Bosons at fillings 2/3, 1 and 10 of the lowest Landau level, with V₀ = 1 and V₆ = 0.5

Spinless bosons on the infinite plane are confined to the lowest Landau level, with ν particles per flux quantum. A pair with relative angular momentum m costs Vₘ, with V₀ = 1 and V₆ = 0.5, and all others zero. We bound e, the least energy per particle, in this projected model.

Bounds are rounded outwards: lower ones down, and upper ones (the trial states' energies) up. Gaps and percentages come from the printed numbers.

The guiding centres Rⱼ have a structure factor s = ⟨|Σⱼ exp(ik·Rⱼ)|²⟩/N ≥ 0, averaged over angles and without the mean density's peak. Write x = k² and [f] = ∫s f exp(−x/2) dx. A particle has on average aₘ = 2ν − 2(−1)ᵐ + [Lₘ] ≥ 0 partners of relative angular momentum m, with Laguerre's Lₘ(x). The statistics make aₘ = 0 for odd m. With U = L₀ + 0.5L₆ = 3/2 − 3x + (15/4)x² − (5/3)x³ + (5/16)x⁴ − (1/40)x⁵ + (1/1440)x⁶, e = ½ΣVₘaₘ = 1.5ν − 1.5 + [U]/2. Since s ≥ 0, any W ≤ U has [W] ≤ [U]. A certificate is a W whose moment the constraints bound from below. Interval arithmetic proves each inequality for all x > 0.

ν = 2/3. No short certificate was found that gains much.

ν = 1.
W = −0.218L₁ + 0.035L₃ + 0.021L₄ + 0.008L₅ + 0.5L₆ = 0.346 − 3.011x + 7.811x²/2 − 10.199x³/6 + 7.561x⁴/24 − 3.008x⁵/120 + 0.5x⁶/720 ≤ U

x | 0.5 | 1 | 2 | 4 | 6.5 | 10 | 14
U | 0.748 | 0.872 | 1.411 | 0.078 | 2.863 | −0.722 | −90.59
W | −0.377 | −0.169 | 0.630 | −0.172 | 2.862 | −0.853 | −90.64

So [W] = 1.392 − 0.692ν + 0.021a₄ + 0.5a₆, and e ≥ 0.35.

ν = 10.
W = −0.19L₁ + 0.03L₃ + 0.48L₆ = 0.32 − 2.78x + 7.29x²/2 − 9.63x³/6 + 7.2x⁴/24 − 2.88x⁵/120 + 0.48x⁶/720 ≤ U

x | 0.5 | 1 | 2 | 4 | 6.1 | 13.3
U | 0.748 | 0.872 | 1.411 | 0.078 | 1.747 | −78.24
W | −0.341 | −0.143 | 0.575 | −0.245 | 1.707 | −78.71

So [W] = 1.28 − 0.64ν + 0.48a₆, and e ≥ 13.5 − 2.56 = 10.94.

From above, a condensate with one vortex in each cell of area 2π has e = νΣU(G²) exp(−G²/2), over all reciprocal vectors. The triangular lattice's first shells, of six each, have G² = 4π/√3 times 1, 3 and 4, where U = 5.212, 6375 and 84230. The table sums all shells, unrounded, and its rectangular lattice is the best of 93 shapes tried. Laughlin's 1/p state has aₘ = 0 for m < p, so its energy is at most the largest that the constraints then allow.

State | ν = 2/3 | ν = 1 | ν = 10
triangular vortex lattice | 2.202 | 3.31 | 33.03
square vortex lattice | 1.328 | 2.00 | 19.91
rectangular vortex lattice, sides 1 : √2.75 | 0.990 | 1.49 | 14.85
domains of Laughlin's 1/2 and a vortex lattice | 1.256 (lattice at ν = 3/4) | 1.83 (lattice at ν = 5/4) | –

Optimized lower bounds follow, first from the pair constraints up to a given m, and last with one group of them left out.

Constraints | ν = 2/3 | ν = 1 | ν = 10 | Time
m ≤ 6 | 0 | 0.35 | 11.05 | 0.02 s
m ≤ 7 | 0 | 0.35 | 11.05 | 0.03 s
m ≤ 11 | 0 | 0.37 | 11.25 | 0.03 s
m ≤ 15 | 0 | 0.38 | 11.25 | 0.04 s
m ≤ 19 | 0 | 0.38 | 11.27 | 0.05 s
m ≤ 19 without the statistics' zeros | 0 | 0 | 9.04 | –
m ≤ 19 without aₘ ≥ 0 | −1.482 | −1.18 | 7.02 | –

With gaps relative to the best trial energy:
At ν = 2/3, 0 ≤ e ≤ 0.990 (100%); these constraints give only the trivial lower bound.
At ν = 1, 0.38 ≤ e ≤ 1.49 (74%).
At ν = 10, 11.27 ≤ e ≤ 14.85 (24%).

The first amplitudes at the relaxations' optima are uncertified, and 0 means under 0.0005. They're left out for ν = 2/3.

m | 0 | 2 | 4 | 6
ν = 1: aₘ with pair constraints | 0.77 | 6.82 | 2.27 | 0
in the best trial state | 2.63 | 3.78 | 6.67 | 0.67
ν = 10: aₘ with pair constraints | 22.55 | 52.68 | 40.92 | 0
in the best trial state | 26.32 | 37.78 | 66.66 | 6.73